Free energy of a spin-1 Heisenberg cluster of seven sites

Quantum spins a, b, c, d, e, f, g of size 1 have H = ΣJ S·S′ = 2 (a·b + a·e + b·c + c·d + d·e) + b·f + d·f + e·f + f·g. With ħ and Boltzmann's constant 1, bound F = −T ln Z at T = 3.

Bounds are rounded outwards (lower ones down, upper ones up), and the gaps between them come from the printed numbers.

There are 3⁷ = 2187 states. With X = S(S + 1) = 2, the means mₙ of Hⁿ over them are m₁ = 0, m₂ = ΣJ²XX′/3 = (5×4×2² + 4×2²)/3 = 32 and, with one triangle, def, m₃ = (2/3)ΣΠ(JX) − ΣJ³XX′/6 = (2/3)(16) − 176/6 = −56/3. Exact integer traces give the next ones as 2752, −78040/27, 1039888/3, −13573448/27.

Adding angular momenta, 2 b·(a + c) ≥ −6, 2 e·(a + d) ≥ −6, f·(b + d + e + g) ≥ −5 and 2 c·d ≥ −4, so H ≥ −21. Parallel spins give the ceiling 14.

Z/2187 is the mean over the spectrum of φ(x) = exp(−(1/3)x), whose derivatives alternate in sign. A Gauss, Radau or Lobatto rule replaces the spectrum by a few weighted nodes with the same first K moments. It fixes none, one or both of those two ends as nodes, and the others are the roots of an orthogonal polynomial. By Hermite's remainder it overestimates Z if it has a node at −21, and otherwise underestimates it.
K = 2: Radau gives (32/473) φ(−21) + (441/473) φ(32/21) ≈ 74.19 + 0.56, so F ≥ −36.014.
   Radau gives (49/57) φ(−16/7) + (8/57) φ(14) ≈ 1.842 + 0.001, so F ≤ −24.905.
K = 3: Lobatto gives 0.0297186 φ(−21) + 0.8766 φ(−308/393) + 0.09365 φ(14) ≈ 32.590 + 1.138 + 0.001, so F ≥ −33.626.
   Gauss, from the roots of 12x² + 7x − 384, gives 0.47425 φ(−5.9560) + 0.5257 φ(5.373) ≈ 3.453 + 0.088, so F ≤ −26.864.
K = 4: Radau, from the roots of 14283x² − 32235x − 395240, gives 0.009394 φ(−21) + 0.58086 φ(−4.2517) + 0.4097 φ(6.509) ≈ 10.302 + 2.396 + 0.047, so F ≥ −30.707.
   Radau, from the roots of 3099x² + 15330x − 68260, gives 0.31005 φ(−7.7785) + 0.6489 φ(2.832) + 0.04100 φ(14) ≈ 4.1446 + 0.2525 + 0.0004, so F ≤ −27.513.
K = 5: Lobatto, from the roots of x² + 2.4967x − 23.947, gives 0.004037 φ(−21) + 0.39859 φ(−6.2986) + 0.5656 φ(3.802) + 0.03179 φ(14) ≈ 4.427 + 3.253 + 0.159 + 0.0003, so F ≥ −29.249.
   Gauss, from the roots of x³ + 0.40050x² − 85.766x + 5.8507, gives 0.18408 φ(−9.4966) + 0.6270 φ(0.06824) + 0.1889 φ(9.028) ≈ 4.363 + 0.613 + 0.009, so F ≤ −27.890.
K = 6: Radau, from the roots of x³ − 3.070809x² − 77.93205x + 101.9089, gives 0.001692 φ(−21) + 0.257311 φ(−8.10143) + 0.6044 φ(1.270) + 0.1366 φ(9.902) ≈ 1.856 + 3.831 + 0.396 + 0.005, so F ≥ −28.490.
   Radau, from the roots of x³ + 7.13571x² − 52.4489x − 142.502, gives 0.11304 φ(−10.776) + 0.5127 φ(−2.247) + 0.3537 φ(5.887) + 0.02057 φ(14) ≈ 4.104 + 1.084 + 0.050 + 0.0002, so F ≤ −28.038.

Twenty traces took 5 s. Gaps are relative to −T ln 2187 − F, which is 5.05 at the last row's midpoint, and some odd K are skipped.
K | F ≥ | F ≤ | gap
6 | −28.490 | −28.038 | 9.0%
7 | −28.226 | −28.094 | 2.6%
8 | −28.149 | −28.113 | 0.71%
9 | −28.1267 | −28.1185 | 0.16%
10 | −28.1219 | −28.1200 | 0.038%
12 | −28.120474 | −28.120402 | 0.0014%
14 | −28.1204197 | −28.1204176 | 4.2×10⁻⁵%
For the lower bound at K = 6, the bond-by-bond floor −28 gives −29.156, and the floor −16.01 from a certified diagonalization gives −28.253.

The susceptibility has χT = tr M²e^(−H/T)/Z, with M = ΣSᶻ. The same rules bound that trace, on the spectrum weighted by M², and it is divided by the opposite bound on Z. The mean of M² over all states is ΣX/3 = 14/3, that of M²H is (2/9)ΣJXX′ = 112/9, and higher powers of H give 4960/27, 10256/9, 1455952/81, 36870704/243. With K = 12:
T | F ≥ | F ≤ | χT ≥ | χT ≤
12 | −93.630 | −93.629 | 3.745 | 3.746
6 | −48.818 | −48.817 | 3.034 | 3.035
3 | −28.121 | −28.120 | 2.104 | 2.105
3/2 | −19.84 | −19.79 | 1.21 | 1.30
3/4 | −18.57 | −16.90 | 0.06 | 12.43